A bulk exciton with Rashba coupling in both bands

In effective atomic units, H = ½p² + ½(σ_xp_y − σ_yp_x) + 0.1(τ_xp_y − τ_yp_x) − 1/r describes the relative motion at zero total momentum, with Pauli matrices σ and τ for the two carriers and no exchange. Enclose E, the lowest level with J_z = L_z + (σ_z + τ_z)/2 = 1 and even parity in z, in the 3D continuum.

Bounds are rounded outwards (lower ones down, upper ones up). Gaps and percentages come from the printed numbers.

Without the attraction, H₀ has the lowest band ½p² − √((0.6p_y)² + (0.6p_x)²). Its minimum is at |p| = 0.6, where the energy is E₀ = −0.6²/2 = −0.18.

Absorbing the coupling into a matrix gauge field costs at most (0.36 + 0.36)/2, so the diamagnetic inequality gives E ≥ −0.5 − 0.36 = −0.86. Giving 0.31p² to the attraction puts its lowest level in this sector, n = 1, at −0.5/0.62. Then the band of H₀ − 0.31p² starts at −0.6²/0.76 = −9/19. Together, E ≥ −1.2802. From above, the trial function e^(−λr) with nℓ, m, spin = 1s, 0, ↑↑ has ⟨H⟩ = 0.5λ² − λ, and λ = 1 gives E ≤ −0.5.

To prove E ≥ ε, show that H − ε has no negative eigenvalue. For a share t of the kinetic energy, write H − ε = [t(p² + λ²)/2 − 1/r] + W. The bracket is diagonal in the Sturmians, which are Coulomb functions with the common exponent λ and ⟨1/r⟩ = 1. Its entries are tλn − 1, with n = radial nodes + ℓ + 1, so only the first few are negative. If W ≥ 0, then W ≥ WP(PWP)⁻¹PW for any projector P (Aronszajn), and with P on a few Sturmians that leaves a finite matrix. For one function φ, with w = ⟨s, Wφ⟩ on each Sturmian s, the determinant changes sign, so that one negative eigenvalue is lifted, if ⟨φ, Wφ⟩ + Σw²/(tλn − 1) < 0. Sturmians left out of a table have w = 0.

Take t = 0.54, λ = 1.3 and ε = −0.87. Then the band of H₀ − 0.27p² starts at −0.6²/0.92 = −9/23. That is at least ε + tλ²/2 = −0.4137, so W ≥ 0. For the single Sturmian φ with nℓ, m, spin = 1s, 0, ↑↑,
  Wφ = [0.598/r + 0.025 + ½(σ_xp_y − σ_yp_x) + 0.1(τ_xp_y − τ_yp_x)]φ.
The table has each operator's element between s and φ at λ = 1. By scaling, w is their sum with the weights 0.025/1.3 ≈ 0.019231, 0.5 and 0.1, plus 0.598 for s = φ.
s (nℓ, m, spin) | overlap | σ_xp_y − σ_yp_x | τ_xp_y − τ_yp_x | w | tλn − 1 | w²/(tλn − 1)
1s, 0, ↑↑ | 1 | 0 | 0 | 0.6172 | −0.298 | −1.278
2s, 0, ↑↑ | −√2/2 | 0 | 0 | −0.01360 | 0.404 | 4.6e-4
2p, 1, ↑↓ | 0 | 0 | −1 | −0.1000 | 0.404 | 0.02475
2p, 1, ↓↑ | 0 | −1 | 0 | −0.5000 | 0.404 | 0.6188
The last column and ⟨φ, Wφ⟩ = 0.6172 add up to −0.017 < 0. That lifts the bracket's only negative entry, so E ≥ −0.87.

A mixture φ = Σ c·s does better, at t = 0.56, λ = 1.1 and ε = −0.753. Then the band of H₀ − 0.28p² starts at −0.6²/0.88 = −9/22. That covers ε + tλ²/2 = −0.4142. With ⟨X⟩ for ⟨s, Xφ⟩ at λ = 1.1,
  w = ⟨s, Wφ⟩ = 0.484·n·c + 0.148⟨1⟩ + 0.5⟨σ_xp_y − σ_yp_x⟩ + 0.1⟨τ_xp_y − τ_yp_x⟩.
s (nℓ, m, spin) | c | ⟨1⟩ | ⟨σ_xp_y − σ_yp_x⟩ | ⟨τ_xp_y − τ_yp_x⟩ | w | tλn − 1 | w²/(tλn − 1)
1s, 0, ↑↑ | 20 | 17.539 | −6.0000 | −1.0000 | 9.1758 | −0.384 | −219.26
2s, 0, ↑↑ | 1 | −11.0383 | 0 | 0 | −0.66567 | 0.232 | 1.9100
2p, 1, ↑↓ | 1 | 1.8182 | 0 | −20.000 | −0.76291 | 0.232 | 2.5088
2p, 1, ↓↑ | 6 | 10.909 | −20.000 | 0 | −2.5775 | 0.232 | 28.636
3s, 0, ↑↑ | 0 | −1.1134 | 3.4641 | 0.57735 | 1.6250 | 0.848 | 3.1139
3p, 1, ↑↓ | 0 | −0.90909 | 0 | −1.4142 | −0.27597 | 0.848 | 0.0898
3p, 1, ↓↑ | 0 | −5.4545 | −1.4142 | 0 | −1.5144 | 0.848 | 2.7045
3d, 2, ↓↓ | 0 | 0 | −2.0000 | −12.000 | −2.2000 | 0.848 | 5.7075
3d, 0, ↑↑ | 0 | 0 | −4.8990 | −0.81650 | −2.5312 | 0.848 | 7.5554
Here Σ cw = 166.6 and the last column sums to −167.0. Their total is negative, so E ≥ −0.753.

Now P takes all Sturmians with n ≤ N. The upper bound is Rayleigh–Ritz's in the same shells, with its own λ, and both are checked in interval arithmetic.
N | functions | λ | t | lower | upper | gap/binding | seconds, given λ
1 | 1 | 1.3 | 0.54 | −0.87 | −0.50 | 0.67 | 0.008
2 | 4 | 1.2 | 0.52 | −0.750 | −0.706 | 0.079 | 0.008
3 | 9 | 1.2 | 0.51 | −0.7359 | −0.7311 | 0.0087 | 0.008
5 | 25 | 1.2 | 0.509 | −0.734292 | −0.734241 | 9.2e-5 | 0.01
7 | 49 | 1.2 | 0.509 | −0.73427738 | −0.73427694 | 7.9e-7 | 0.02
The binding energy obeys 0.55427694 ≤ E₀ − E ≤ 0.55427738, and relative gaps use its lower end. The earlier lower bounds fall short of the best upper one by 23% (diamagnetic inequality), 98.5% (shared kinetic energy), 24% (one-function projection) and 3.4% (mixture).

Perturbation theory from −1/2 adds −0.26 (ℓ = 1) at second order. Its total, −0.7600, is below the best lower bound by 4.6% of the binding energy.

Keeping only the lowest angular momenta, at N = 5 and the same λ, with t searched afresh:
max ℓ | its weight in ψ at N = 7 (uncertified) | lower | upper
0 | 0.7174 | −0.87 | −0.49
1 | 0.2516 | −0.747 | −0.711
2 | 0.0287 | −0.7355 | −0.7323
3 | 0.0021 | −0.73438 | −0.73403

The best Ritz function's moments (uncertified), with the first trial's in brackets, are ⟨1/r⟩ ≈ 1.03 (1.00), ⟨r⟩ ≈ 1.44 (1.50), ⟨σ_xp_y − σ_yp_x⟩ ≈ −0.801 (0), ⟨τ_xp_y − τ_yp_x⟩ ≈ −0.392 (0), ⟨σ_z⟩ ≈ 0.516 (1.00) and ⟨σ·τ⟩ ≈ 0.810 (1.00).

Other levels, bounded the same way:
sector | level | lower | upper | level − E ≥ | ≤
J_z = 0, even mirror parity, even in z | 1 | −0.79632 | −0.79631 | −0.06205 | −0.06203
J_z = 0, odd mirror parity, even in z | 1 | −0.64281 | −0.64280 | 0.09146 | 0.09148
J_z = 2, even in z | 1 | −0.40971 | −0.40970 | 0.32456 | 0.32458

Varying a factor on the coupling:
factor | E₀ | binding at least | at most
0.3 | −0.0162 | 0.50684 | 0.50685
0.7 | −0.0882 | 0.53118 | 0.53119
1 | −0.18 | 0.55427 | 0.55428
1.4 | −0.3528 | 0.58710 | 0.58711